Uncertainty principles compared for a quadratic potential with a 1/r⁴ core in three dimensions

(a) A particle in three dimensions has H = −∇² + V with V = r² + 4/r⁴ (ħ²/2m = 1). E₀ is its lowest energy with angular momentum ℓ = 1. Find which inequalities for the kinetic energy T bound E₀, and how well.
(b) As in (a), with V = 2r² + 4/r⁴.
(c) As in (a), with V = 4r² + 4/r⁴.

Bounds are rounded outwards (lower ones down, upper ones up). Gaps and percentages come from the rounded numbers as printed.

(a) Writing ψ = rYf(r), with Y a spherical harmonic, makes f a radial function in 5 dimensions, with ∇²f = f″ + 4f′/r and weight r⁴.

The radial field r^q has divergence (q + 4)r^(q − 1), so Cauchy–Schwarz gives 4T⟨r^(2q)⟩ ≥ (q + 4)²⟨r^(q − 1)⟩². The power means ⟨r^k⟩^(1/k) grow with k.

Hardy, q = −1. T ≥ (9/4)⟨1/r²⟩, so H ≥ U = r² + 9/(4r²) + 4/r⁴, and
  r⁴(U − 4) = r⁶ − 4r⁴ + 9r²/4 + 4 = r²(r² − 5/2)² + (r² − 2)² ≥ 0
gives E₀ ≥ 4.

Coulomb, q = 0. With s = 1/⟨1/r⟩, T ≥ 4/s², while ⟨r²⟩ ≥ s² and ⟨1/r⁴⟩ ≥ 1/s⁴. So ⟨H⟩ ≥ F = s² + 4/s² + 4/s⁴, and
  s⁴(F − 189/40) = s⁶ − 189s⁴/40 + 4s² + 4 = (s² − 8/3)²(s² + 11/24) + (3/20)(s² − 20/9)² ≥ 0
gives E₀ ≥ 189/40 > 4.72.

Heisenberg, q = 1. With s = √⟨r²⟩, T ≥ 25/(4s²), while ⟨r²⟩ = s² and ⟨1/r⁴⟩ ≥ 1/s⁴. So ⟨H⟩ ≥ F = s² + 25/(4s²) + 4/s⁴, and
  s⁴(F − 221/40) = s⁶ − 221s⁴/40 + 25s²/4 + 4 = (s² − 3)²(s² + 3/8) + (1/10)(s² − 5/2)² ≥ 0
gives E₀ ≥ 221/40 > 5.52.

Upper bound. The mean energy of any trial state is at least E₀. Take f = (1 − r/4)φ with φ = r⁴ e^(−3r), so that f′/φ = 3r/4 − 17/4 + 4/r. Averaging over the normalized φ², ⟨rⁿ⁺¹⟩/⟨rⁿ⟩ = (n + 13)/6, so ⟨1/r⁴⟩ = 6/55, ⟨1/r³⟩ = 9/55, ⟨1/r²⟩ = 3/11, ⟨1/r⟩ = 1/2, ⟨r⟩ = 13/6, ⟨r²⟩ = 91/18, ⟨r³⟩ = 455/36 and ⟨r⁴⟩ = 910/27. Then
  norm = ⟨r²/16 − r/2 + 1⟩ = 91/288 − 13/12 + 1 = 67/288
  kinetic = ⟨9r²/16 − 51r/8 + 385/16 − 34/r + 16/r²⟩ = 91/32 − 221/16 + 385/16 − 17 + 48/11 = 161/352
  potential = ⟨r⁴/16 − r³/2 + r² + 1/(4r²) − 2/r³ + 4/r⁴⟩ = 455/216 − 455/72 + 91/18 + 3/44 − 18/55 + 24/55 = 3029/2970
and E₀ ≤ (161/352 + 3029/2970)/(67/288) = 70199/11055 < 6.35.

So 5.52 ≤ E₀ ≤ 6.35, a gap of 25% of the height above the bottom of the well (3.34). Numerically (uncertified) E₀ ≈ 6.340. On the same scale the lower bounds 4.00, 4.72 and 5.52 miss it by 70%, 49% and 25%, and the upper by 0.30%.

(b) Hardy, q = −1. T ≥ (9/4)⟨1/r²⟩, so H ≥ U = 2r² + 9/(4r²) + 4/r⁴, and
  r⁴(U − 243/40) = 2r⁶ − 243r⁴/40 + 9r²/4 + 4 = 2r²(r² − 9/5)² + (9/8)(r² − 47/25)² + 119/5000 ≥ 0
gives E₀ ≥ 243/40 > 6.07.

Coulomb, q = 0. With s = 1/⟨1/r⟩, T ≥ 4/s², while ⟨r²⟩ ≥ s² and ⟨1/r⁴⟩ ≥ 1/s⁴. So ⟨H⟩ ≥ F = 2s² + 4/s² + 4/s⁴, and
  s⁴(F − 7) = 2s⁶ − 7s⁴ + 4s² + 4 = (s² − 2)²(2s² + 1) ≥ 0
gives E₀ ≥ 7.

Heisenberg, q = 1. With s = √⟨r²⟩, T ≥ 25/(4s²), while ⟨r²⟩ = s² and ⟨1/r⁴⟩ ≥ 1/s⁴. So ⟨H⟩ ≥ F = 2s² + 25/(4s²) + 4/s⁴, and
  s⁴(F − 8) = 2s⁶ − 8s⁴ + 25s²/4 + 4 = 2s²(s² − 9/4)² + (s² − 2)² + s²/8 ≥ 0
gives E₀ ≥ 8.

Upper bound. Take f = φ = r^(11/2) e^(−5r), so that f′/φ = 11/(2r) − 5. Averaging over the normalized φ², ⟨rⁿ⁺¹⟩/⟨rⁿ⟩ = (n + 16)/10, so ⟨1/r⁴⟩ = 250/819, ⟨1/r²⟩ = 10/21, ⟨1/r⟩ = 2/3 and ⟨r²⟩ = 68/25. Then
  kinetic = ⟨25 − 55/r + 121/(4r²)⟩ = 25 − 110/3 + 605/42 = 115/42
  potential = ⟨2r² + 4/r⁴⟩ = 136/25 + 1000/819 = 136384/20475
and E₀ ≤ 115/42 + 136384/20475 < 9.40.

So 8.00 ≤ E₀ ≤ 9.40, a gap of 30% of the height above the bottom of the well (4.62). Numerically (uncertified) E₀ ≈ 9.381. On the same scale the lower bounds 6.07, 7.00 and 8.00 miss it by 72%, 52% and 30%, and the upper by 0.41%.

(c) Hardy, q = −1. T ≥ (9/4)⟨1/r²⟩, so H ≥ U = 4r² + 9/(4r²) + 4/r⁴, and
  r⁴(U − 46/5) = 4r⁶ − 46r⁴/5 + 9r²/4 + 4 = (r² − 7/5)²(4r² + 2) + r²/100 + 2/25 ≥ 0
gives E₀ ≥ 46/5 = 9.2.

Coulomb, q = 0. With s = 1/⟨1/r⟩, T ≥ 4/s², while ⟨r²⟩ ≥ s² and ⟨1/r⁴⟩ ≥ 1/s⁴. So ⟨H⟩ ≥ F = 4s² + 4/s² + 4/s⁴, and
  s⁴(F − 167/16) = 4s⁶ − 167s⁴/16 + 4s² + 4 = 4s²(s² − 3/2)² + (25/16)(s² − 8/5)² ≥ 0
gives E₀ ≥ 167/16 > 10.437.

Heisenberg, q = 1. With s = √⟨r²⟩, T ≥ 25/(4s²), while ⟨r²⟩ = s² and ⟨1/r⁴⟩ ≥ 1/s⁴. So ⟨H⟩ ≥ F = 4s² + 25/(4s²) + 4/s⁴, and
  s⁴(F − 71/6) = 4s⁶ − 71s⁴/6 + 25s²/4 + 4 = 4s²(s² − 5/3)² + (3/2)(s² − 175/108)² + 479/7776 ≥ 0
gives E₀ ≥ 71/6 > 11.833.

Upper bound. Take f = (1 − r/3)φ with φ = r^(11/2) e^(−5r), so that f′/φ = 5r/3 − 43/6 + 11/(2r). Averaging over the normalized φ², ⟨rⁿ⁺¹⟩/⟨rⁿ⟩ = (n + 16)/10, so ⟨1/r⁴⟩ = 250/819, ⟨1/r³⟩ = 100/273, ⟨1/r²⟩ = 10/21, ⟨1/r⟩ = 2/3, ⟨r⟩ = 8/5, ⟨r²⟩ = 68/25, ⟨r³⟩ = 612/125 and ⟨r⁴⟩ = 5814/625. Then
  norm = ⟨r²/9 − 2r/3 + 1⟩ = 68/225 − 16/15 + 1 = 53/225
  kinetic = ⟨25r²/9 − 215r/9 + 2509/36 − 473/(6r) + 121/(4r²)⟩ = 68/9 − 344/9 + 2509/36 − 473/9 + 605/42 = 221/252
  potential = ⟨4r⁴/9 − 8r³/3 + 4r² + 4/(9r²) − 8/(3r³) + 4/r⁴⟩ = 2584/625 − 1632/125 + 272/25 + 40/189 − 800/819 + 1000/819 = 529624/219375
and E₀ ≤ (221/252 + 529624/219375)/(53/225) < 13.973.

So 11.833 ≤ E₀ ≤ 13.973, a gap of 33% of the height above the bottom of the well (6.39). Numerically (uncertified) E₀ ≈ 13.9498. On the same scale the lower bounds 9.200, 10.437 and 11.833 miss it by 74%, 55% and 33%, and the upper by 0.36%.